Four strictly correlated electrons in a Gaussian dot with a Gaussian core

In the continuous plane, four electrons have a density ρ that is the sum of a part ∝ exp(−r²), holding 3, and a part ∝ exp(−r²/25), holding 1. Pairs at distance d repel with w = 1/d. V is the least mean repulsion of any plan, a joint distribution of the 4 positions with density ρ.

Bounds on V and on integrals are rounded outwards (lower ones down, upper ones up), and percentages come from the printed numbers. The tangent's constant term is rounded down.

For a closed-form bound, project each position stereographically to a unit vector X in three dimensions, with r = 1 on the equator. Then 1/d = cc′/|X − X′| for c² = 2/(1 + r²). By its tangent in |X − X′|² near 1.65², 1/|X − X′| is at least 0.6864 + 0.2226 X·X′. The pair sums are squares of Σc and ΣcX less self-terms, and a mean square is at least the squared mean. With ∫ρc ≥ 3.620, ∫ρc² ≤ 3.802 and |∫ρcX| ≥ 0.64, this gives V ≥ ½[0.6864(3.620² − 3.802) + 0.2226(0.64² − 3.802)] ≥ 2.81.

Upper bounds. The mean number N(r) within r is 1, 2, … at r = 0.631, 1.03, 1.79. Cut ρ into 1600 thin annuli of equal weight, deal them into 400 equally likely configurations, optimize each one's angles and rotate it at random. Placing electrons at N(r) = t, 1 + t, 2 + t, … for 0 < t < 1 gives V ≤ 2.91488, the zigzag t, 2 − t, 2 + t, 4 − t gives 2.84659, and annealing the deal gives 2.82402 (3 s).

Lower bounds. Suppose w ≥ g = u(r) + u(r′) + Σ_{l≤L} K_l(r, r′) cos lθ at all radii and mutual angles θ, where each kernel K_l is positive semidefinite. Summed over all pairs and self-pairs, its term is a sum of squared multipole moments, which average at least those of ρ (zero for l > 0). So V ≥ 3∫ρu + ½∬ρρK₀ − ½Σ∫ρK_l(r, r). A semidefinite program finds g in 18 radial splines, and interval arithmetic checks it everywhere, lowering it slightly where needed. Gaps to the best plan are relative to its repulsion:
L | unknowns | V ≥ | gap | time | g at r = r′ = 1
0 | 171 | 2.51248 | 11% | 5 s | 0.500
1 | 342 | 2.82312 | 0.032% | 6 s | 0.682 + 0.212 cos θ
2 | 513 | 2.82331 | 0.025% | 8 s | 0.685 + 0.216 cos θ + 0.002 cos 2θ
3 | 684 | 2.82333 | 0.024% | 8 s | 0.685 + 0.216 cos θ + 0.001 cos 2θ
Terms of g under 0.0005 in size are left out.

So 2.82333 ≤ V ≤ 2.82402. What follows is uncertified.

The bound's derivative approximates the Kantorovich potential v = δV/δρ; a trap −v would balance the repulsion. The last three columns are averages over the best plan, for an electron at r and for the count within r:
r | N(r) | ρ | v − v(6.3) | r² × outward force | distance to nearest neighbour | count's variance
0.26 | 0.20 | 0.91 | 2.21 | 0.04 | 1.2 | 0.16
0.47 | 0.60 | 0.78 | 2.04 | 0.21 | 1.2 | 0.24
0.63 | 1.00 | 0.65 | 1.89 | 0.40 | 1.2 | 0.05
0.78 | 1.39 | 0.53 | 1.73 | 0.61 | 1.2 | 0.24
0.94 | 1.79 | 0.41 | 1.58 | 0.84 | 1.2 | 0.23
1.1 | 2.15 | 0.30 | 1.43 | 1.05 | 1.4 | 0.31
1.4 | 2.65 | 0.15 | 1.19 | 1.42 | 1.5 | 0.25
1.8 | 3.00 | 0.049 | 0.936 | 1.81 | 1.8 | 0.05
3.6 | 3.40 | 0.0076 | 0.325 | 2.59 | 3.3 | 0.24
6.3 | 3.80 | 0.0026 | 0 | 2.86 | 6.0 | 0.16

How closely the rounded series for g follow w at r = r′ = 1:
θ | w | L = 1 | L = 2 | L = 3
15° | 3.831 | 0.887 | 0.895 | 0.895
30° | 1.932 | 0.866 | 0.873 | 0.873
45° | 1.307 | 0.832 | 0.838 | 0.838
60° | 1.000 | 0.788 | 0.792 | 0.793
75° | 0.821 | 0.737 | 0.739 | 0.740
90° | 0.707 | 0.682 | 0.683 | 0.684
105° | 0.630 | 0.627 | 0.627 | 0.628
120° | 0.577 | 0.576 | 0.576 | 0.577
150° | 0.518 | 0.498 | 0.499 | 0.498
180° | 0.500 | 0.470 | 0.471 | 0.470

Each program's dual is a relaxed pair distribution. In any plan 4 + 2⟨Σ_{i<j} cos lθ⟩ is a mean square, but these distributions need to keep it nonnegative only for l ≤ L:
l | L = 1 | L = 2 | L = 3 | plan
1 | 0.7 | 0.7 | 0.7 | 0.6
2 | −0.04 | 0.6 | 0.6 | 0.7
3 | 9 | 9 | 9 | 8
4 | 4 | 1.4 | 2.0 | 2.0
5 | 1.4 | 1.1 | 2.6 | 1.4
6 | 10 | 8 | 7 | 6

Some of the plan's configurations, as radii and angles from the outermost, with their repulsion before rounding:
2.1 at 0°, 1.7 at 132°, 1.1 at 246°, 0.18 at 49°: repulsion 3.03
3.2 at 0°, 1.4 at 139°, 0.90 at 251°, 0.32 at 35°: repulsion 2.91
3.7 at 0°, 1.4 at 154°, 0.74 at 264°, 0.42 at 50°: repulsion 2.86
5.9 at 0°, 1.1 at 153°, 0.75 at 266°, 0.51 at 40°: repulsion 2.71
6.3 at 0°, 1.1 at 173°, 0.65 at 286°, 0.59 at 60°: repulsion 2.68